Barta's rule for the spin-1/2 XXZ model on a graph of six sites and eleven bonds

The bonds ⟨ij⟩ are 1–2, 1–3, 1–4, 1–5, 2–5, 2–6, 3–5, 3–6, 4–5, 4–6, 5–6. H = Σ J [SᵢˣSⱼˣ + SᵢʸSⱼʸ + Δ SᵢᶻSⱼᶻ], in the sector whose total Sᶻ is N below its maximum. Does Barta's rule, that E₀ ≥ min Hψ/ψ for positive ψ, apply to the lowest level E₀ of the sector named? Enclose that level.
  (a) N = 3; J = 4 on 1–5, 2–5, 3–5, 4–5, 5–6 and 8 elsewhere; Δ = 1; even under the site swap (1 6)(2 3), even under the site swap (1 6) and odd under ↑ ↔ ↓
  (b) N = 3; J = 8 on 1–5, 5–6, 16 on 2–5, 3–5, 4–5 and 4 elsewhere; Δ = −1/2; even under the site swap (1 6)(2 3), even under the site swap (1 6) and odd under ↑ ↔ ↓
  (c) N = 3; J = 4; Δ = 1; even under the site swap (1 6)(2 3), even under the site swap (1 6) and odd under ↑ ↔ ↓
  (d) N = 3; J = 4; Δ = 2; even under the site swap (1 6)(2 3), even under the site swap (1 6) and odd under ↑ ↔ ↓

Bounds are rounded outwards (lower ones down, upper ones up). Percentages come from the rounded numbers as printed.

(a) The amplitudes (with their weights) are ψ₁ on ↓↓↓↑↑↑ (4), ψ₂ on ↓↓↑↓↑↑ (8), ψ₃ on ↓↓↑↑↑↓ (4), ψ₄ on ↓↑↑↓↑↓ (2), ψ₅ on ↓↑↑↑↓↓ (2). The weight w counts the configurations that share an amplitude, up to a sign. H is symmetric for the squared norm Σ wψ², and ⟨H⟩ = Σ wψ(Hψ)/Σ wψ². Now
  (Hψ)₁ = −ψ₁ − 4ψ₂ + 8ψ₃ − 2ψ₄ − 4ψ₅
  (Hψ)₂ = −2ψ₁ − 3ψ₂ + 2ψ₃ + 4ψ₄ − 4ψ₅
  (Hψ)₃ = 8ψ₁ + 4ψ₂ − 5ψ₃ + 2ψ₅
  (Hψ)₄ = −4ψ₁ + 16ψ₂ − 5ψ₄ + 2ψ₅
  (Hψ)₅ = −8ψ₁ − 16ψ₂ + 4ψ₃ + 2ψ₄ − 13ψ₅
The rule needs every off-diagonal element of H to be negative or zero. Around ψ₂ → ψ₁ → ψ₄ → ψ₂ the elements are −2, −2, 16. An odd number are positive, and changing the signs of amplitudes keeps the elements' product. So they cannot all be made negative, and the rule does not apply.

For an upper bound, ψ = (1, 1, −1, −1, 3) has Hψ = (−23, −23, 23, 23, −69) and ⟨H⟩ = (−92 − 184 − 92 − 46 − 414)/(4 + 8 + 4 + 2 + 18) = −23. Yet (1, 1, 3, 3, 3) goes to (1, 1, 3, 3, −45), from which the rule would give the false E₀ ≥ −15.

Making every off-diagonal element negative can only lower E₀, as replacing ψ by |ψ| shows, and then the rule holds. That matrix maps (5, 4, 4, 6, 11) to (−109, −98, −98, −136, −275), so E₀ ≥ −25. Completing squares keeps the signs:
  ⟨ψ|H + 23|ψ⟩ = (8/9)(4ψ₁ + 2ψ₂ + 9ψ₃ + ψ₅)² + (4/9)(−2ψ₁ + 8ψ₂ + 9ψ₄ + ψ₅)² + (56/3)(−ψ₁ − 2ψ₂ + ψ₅)² + (160/3)(ψ₁ − ψ₂)² ≥ 0,
so E₀ ≥ −23. The bounds meet, so E₀ = −23.

(b) Now
  (Hψ)₁ = 2ψ₁ − 16ψ₂ + 4ψ₃ − 4ψ₄ − 2ψ₅
  (Hψ)₂ = −8ψ₁ − 6ψ₂ − 2ψ₃ + 2ψ₄ − 2ψ₅
  (Hψ)₃ = 4ψ₁ − 4ψ₂ + ψ₃ + 8ψ₅
  (Hψ)₄ = −8ψ₁ + 8ψ₂ + ψ₄ + 8ψ₅
  (Hψ)₅ = −4ψ₁ − 8ψ₂ + 16ψ₃ + 8ψ₄ + 7ψ₅
Around ψ₂ → ψ₁ → ψ₃ → ψ₂ the elements are −8, 4, −4, so again the rule does not apply.

For an upper bound, ψ = (2, 2, −1, −1, 2) has Hψ = (−32, −32, 15, 15, −34) and ⟨H⟩ = (−256 − 512 − 60 − 30 − 136)/(16 + 32 + 4 + 2 + 8) = −497/31 ≤ −16.0322. Yet (3, 3, 1, 1, 1) goes to (−44, −44, 9, 9, −5), from which the rule would give the false E₀ ≥ −44/3.

With its off-diagonal elements made negative, H maps (8, 7, 6, 9, 9) to (−174, −154, −126, −183, −193), so E₀ ≥ −22. Better,
  ⟨ψ|H + 17|ψ⟩ = (8/9)(2ψ₁ − 2ψ₂ + 9ψ₃ + 4ψ₅)² + (4/9)(−4ψ₁ + 4ψ₂ + 9ψ₄ + 4ψ₅)² + (4/15)(−3ψ₁ − 6ψ₂ + 10ψ₅)² + (4/885)(118ψ₁ − 109ψ₂)² + (828/59)ψ₂² ≥ 0,
so E₀ ≥ −17.

Hence −17 ≤ E₀ ≤ −16.0322, a gap of 5.7% of the trial energy's depth below the best unsymmetrized configuration (at 1). Numerically (uncertified) E₀ ≈ −16.0390, so the lower bound has over 99% of the slack.

(c) Now
  (Hψ)₁ = −ψ₁ − 4ψ₂ + 4ψ₃ − 2ψ₄ − 2ψ₅
  (Hψ)₂ = −2ψ₁ − 3ψ₂ + 2ψ₄ − 2ψ₅
  (Hψ)₃ = 4ψ₁ − 3ψ₃ + 2ψ₅
  (Hψ)₄ = −4ψ₁ + 8ψ₂ − 3ψ₄ + 2ψ₅
  (Hψ)₅ = −4ψ₁ − 8ψ₂ + 4ψ₃ + 2ψ₄ − 7ψ₅
Around ψ₂ → ψ₁ → ψ₄ → ψ₂ the elements are −2, −2, 8, so again the rule does not apply.

For an upper bound, ψ = (1, 1, −1, −1, 3) has Hψ = (−13, −13, 13, 13, −39) and ⟨H⟩ = (−52 − 104 − 52 − 26 − 234)/(4 + 8 + 4 + 2 + 18) = −13. Yet (1, 1, 3, 3, 1) goes to (−1, −1, −3, −3, −1), from which the rule would give the false E₀ ≥ −1.

With its off-diagonal elements made negative, H maps (5, 4, 4, 7, 11) to (−73, −58, −54, −95, −159), so E₀ ≥ −73/5 = −14.6. Better,
  ⟨ψ|H + 13|ψ⟩ = (8/5)(2ψ₁ + 5ψ₃ + ψ₅)² + (16/5)(−ψ₁ + 5ψ₂ + ψ₄ − ψ₅)² + (36/5)(−2ψ₁ + ψ₄ + ψ₅)² + (48/5)(ψ₁ + ψ₄)² ≥ 0,
so E₀ ≥ −13. The bounds meet, so E₀ = −13.

(d) Now
  (Hψ)₁ = −2ψ₁ − 4ψ₂ + 4ψ₃ − 2ψ₄ − 2ψ₅
  (Hψ)₂ = −2ψ₁ − 4ψ₂ + 2ψ₄ − 2ψ₅
  (Hψ)₃ = 4ψ₁ − 6ψ₃ + 2ψ₅
  (Hψ)₄ = −4ψ₁ + 8ψ₂ − 6ψ₄ + 2ψ₅
  (Hψ)₅ = −4ψ₁ − 8ψ₂ + 4ψ₃ + 2ψ₄ − 14ψ₅
Around ψ₂ → ψ₁ → ψ₄ → ψ₂ the elements are −2, −2, 8, so again the rule does not apply.

For an upper bound, ψ = (2, 2, −2, −2, 9) has Hψ = (−34, −34, 38, 38, −162) and ⟨H⟩ = (−272 − 544 − 304 − 152 − 2916)/(16 + 32 + 16 + 8 + 162) = −698/39 ≤ −17.8974. Yet (1, 1, 3, 3, 1) goes to (−2, −2, −12, −12, −8), from which the rule would give the false E₀ ≥ −8.

With its off-diagonal elements made negative, H maps (4, 3, 3, 5, 12) to (−66, −54, −58, −94, −230), so E₀ ≥ −58/3 ≥ −19.3334. Better,
  ⟨ψ|H + 18|ψ⟩ = (4/3)(2ψ₁ + 6ψ₃ + ψ₅)² + (4/15)(−8ψ₁ − 12ψ₂ + 3ψ₄ + 5ψ₅)² + (16/115)(−13ψ₁ + 23ψ₂ + 8ψ₄)² + (2/299)(52ψ₁ + 37ψ₄)² + (46/13)ψ₄² ≥ 0,
so E₀ ≥ −18.

Hence −18 ≤ E₀ ≤ −17.8974, a gap of 2.6% of the trial energy's depth below the best unsymmetrized configuration (at −14). Numerically E₀ ≈ −17.9174, so the lower bound has 81% of the slack.